Ising model on the NbO net, with J₁, J₂ and Y

The infinite NbO net consists of the integer points (x, y, z) with one or two odd coordinates, with metric R² = x² + y² + z². Each site has a spin σ = ±1, and H = Σ J σᵢσⱼ + Σ Y σᵢσⱼσₖσₗ, counting each pair once, with couplings labelled by symmetry class. Y acts on every image of the 4-site cluster (1,0,0), (0,1,0), (1,1,0), (2,1,0) (4 per site).

class | R² | example | pairs per site
1 | 1 | (1,0,0) to (1,1,0) | 2
2 | 2 | (1,0,0) to (0,1,0) | 4

Bound the ground-state energy per site, E₀, for (J₁, J₂, Y) = (3, 1, −1), (−4, 3, −1), (−5, 1, 1) and (−5, 3, 1).

With spatial averages C = ⟨σᵢσⱼ⟩ and U = ⟨σᵢσⱼσₖσₗ⟩, the energy per site is E = 2J₁C₁ + 4J₂C₂ + 4YU. An inequality that holds in every state of a small cluster can be averaged over all the cluster's symmetry images. That makes it a linear constraint on these moments in any configuration, periodic or not. Below, a, b, c, … are the values on a cluster's sites, in order, and brackets give the classes of their pairs. Each step adds a constraint that the last optimum violates, and minimizes E again. The steps were picked from a wider search, with the final certificate known.

For (3, 1, −1), E = 6C₁ + 4C₂ − 4U. Term by term, E ≥ −14 at the moments (C₁, C₂, U) = (−1, −1, 1).
On the right triangle a (1,0,0), b (0,1,0), c (1,1,0) [ac, bc in class 1; ab in 2], ⟨(a+b+c)²⟩ = 3 + 4C₁ + 2C₂ ≥ 1, as the sum is odd, so L₁ = 1 + 2C₁ + C₂ ≥ 0. It was −2 at the last optimum; now linear programming gives E ≥ −8 at (0, −1, 1).
On the equilateral triangle a (1,0,0), b (0,1,0), c (0,0,1) [all pairs in class 2], (a+b+c)² ≥ 1 gives L₂ = 1 + 3C₂ ≥ 0. It was −2; now E ≥ −22/3 at (−1/3, −1/3, 1).
On the centred square a (1,0,0), b (0,1,0), c (1,1,0), d (2,1,0), e (1,2,0), add these lines, whose means follow the arrows:
  ab + ad + be + de → 4C₂
  −2(abcd + abce + acde + bcde) → −8U
Over 2⁵ states the least sum is −4, so L₃ = 1 + C₂ − 2U ≥ 0. It was −4/3; now E ≥ −6 at (−1, 1, 1).
On a (1,0,0), b (0,1,0), c (1,1,0), d (2,1,0), add:
  bc + cd → 2C₁
  −(ab + ad) → −2C₂
  −2abcd → −2U
Over 2⁴ states the least sum is −2, so L₄ = 1 + C₁ − C₂ − U ≥ 0. It was −2; now E ≥ −5 at (−1/2, 0, 1/2).
The certificate is E + 5 = (11/4)L₁ + (7/4)L₃ + (1/2)L₄, in which no term is negative. From above, a search of periodic cells suggests σ = −1 only at (3,0,0), (0,1,0), (2,1,0), (1,2,0), (1,3,0), (0,0,1), (1,0,1), (2,1,1), (0,2,1), (1,1,2), (1,0,3), (0,1,3), with periods (2,2,2), (2,−2,2), (−2,2,2) (24-site cell). Per cell 36 of 48 and 48 of 96 pairs are antiparallel, which matches the optimum, so E₀ = −5.
Relative to the ordering energy (a uniformly random configuration’s energy minus this one’s), 5, the gap went 180%, 60%, 47%, 20%, 0, and dropping one constraint reopens it to 73% (L₁), 47% (L₃) or 20% (L₄). For general couplings the multipliers are (3J₁ + 4J₂ + 2Y)/4 on L₁, (4J₂ − J₁ − 6Y)/4 on L₃ and (J₁ − 4J₂ − 2Y)/2 on L₄. Varying Y alone, the proof holds for −13/2 ≤ Y ≤ −1/2. Below −13/2 the structure is beaten by σ = +1 everywhere, with moments (1, 1, 1). Above −1/2 it is beaten by σ = −1 only at (1,0,0), (0,1,0), (0,1,1), with periods (1,1,1), (1,−1,1), (2,0,−2) (6-site cell), with moments (−1/3, −1/3, 1/3).

For (−4, 3, −1), E = −8C₁ + 12C₂ − 4U. With L₁ to L₄, E ≥ −40/3 at (1, −1/3, 1/3).
On the sites of L₁, (a+b−c)² ≥ 1 gives L₅ = 1 − 2C₁ + C₂ ≥ 0. It was −4/3; now E ≥ −8 at (1/3, −1/3, 1/3).
The certificate is E + 8 = 2L₂ + 2L₃ + 4L₅. Take σ = −1 only where x ≡ 0 mod 2 (6-site cell). Per cell 4 of 12 and 16 of 24 pairs are antiparallel, which matches the optimum, so E₀ = −8.
Relative to the ordering energy, 8, the gap went 67%, 0, and dropping one constraint reopens it to 50% (L₂), 33% (L₃) or 67% (L₅). For general couplings the multipliers are (J₁ + 4J₂ + 2Y)/3 on L₂, −2Y on L₃ and −J₁ on L₅. Varying Y alone, the proof holds for −4 ≤ Y ≤ 0. Below −4 the structure is beaten by σ = +1 everywhere, with moments (1, 1, 1). Above 0 it is beaten by σ = −1 only at (1,0,0), (0,0,1), (1,0,1), (0,1,1), (0,0,3), (1,0,3), with periods (2,2,0), (2,0,2), (0,2,2) (12-site cell), with moments (1/3, −1/3, −1/3).

For (−5, 1, 1), E = −10C₁ + 4C₂ + 4U. With L₁ to L₅, E ≥ −10 at (1, 1, −1).
On the sites of L₄, add:
  −(bc + cd) → −2C₁
  −(ab + ad) → −2C₂
  2abcd → 2U
Over 2⁴ states the least sum is −2, so L₆ = 1 − C₁ − C₂ + U ≥ 0. It was −2; now E ≥ −26/3 at (1/3, −1/3, −1).
On the sites of L₃, add:
  ab + ad + be + de → 4C₂
  2(abcd + abce + acde + bcde) → 8U
Over 2⁵ states the least sum is −4, so L₇ = 1 + C₂ + 2U ≥ 0. It was −4/3; now E ≥ −7 at (1/2, 0, −1/2).
The certificate is E + 7 = (17/4)L₅ + (3/2)L₆ + (5/4)L₇. Take σ = −1 only at (1,0,0), (0,1,0), (1,1,0), (2,1,0), (3,1,0), (0,0,1), (1,0,1), (0,1,1), (0,2,1), (0,3,1), (1,0,2), (1,0,3), with periods (2,2,2), (2,−2,2), (−2,2,2) (24-site cell). Per cell 12 of 48 and 48 of 96 pairs are antiparallel, which matches the optimum, so E₀ = −7.
Relative to the ordering energy, 7, the gap went 43%, 24%, 0, and dropping one constraint reopens it to 81% (L₅), 43% (L₆) or 24% (L₇). As U = −1/2 − (1/8)L₅ + (1/4)L₆ + (3/8)L₇, any configuration within ε of E₀ has −1/2 − (1/34)ε ≤ U ≤ −1/2 + (3/10)ε.

For (−5, 3, 1), E = −10C₁ + 12C₂ + 4U. With L₁ to L₇, E ≥ −26/3 at (1/3, −1/3, −1/3).
The certificate is E + 26/3 = (5/3)L₂ + 5L₅ + 2L₇. Take σ = −1 only at (1,0,0), (0,0,1), (1,0,1), (0,1,1), (0,0,3), (1,0,3), with periods (2,2,0), (2,0,2), (0,2,2) (12-site cell). Per cell 8 of 24 and 32 of 48 pairs are antiparallel, which matches the optimum, so E₀ = −26/3.
Relative to the ordering energy, 26/3, dropping one constraint reopens the gap to 38% (L₂), 77% (L₅) or 31% (L₇). The simpler choice of σ = −1 only where x ≡ 0 mod 2 (6-site cell) has moments (1/3, −1/3, 1/3), so the certificate's nonzero term is L₇ = 4/3, and it lies 2·(4/3) = 8/3 above the lower bound.

The searches whose results were kept took 0.09 s, with candidate clusters and inequalities already listed.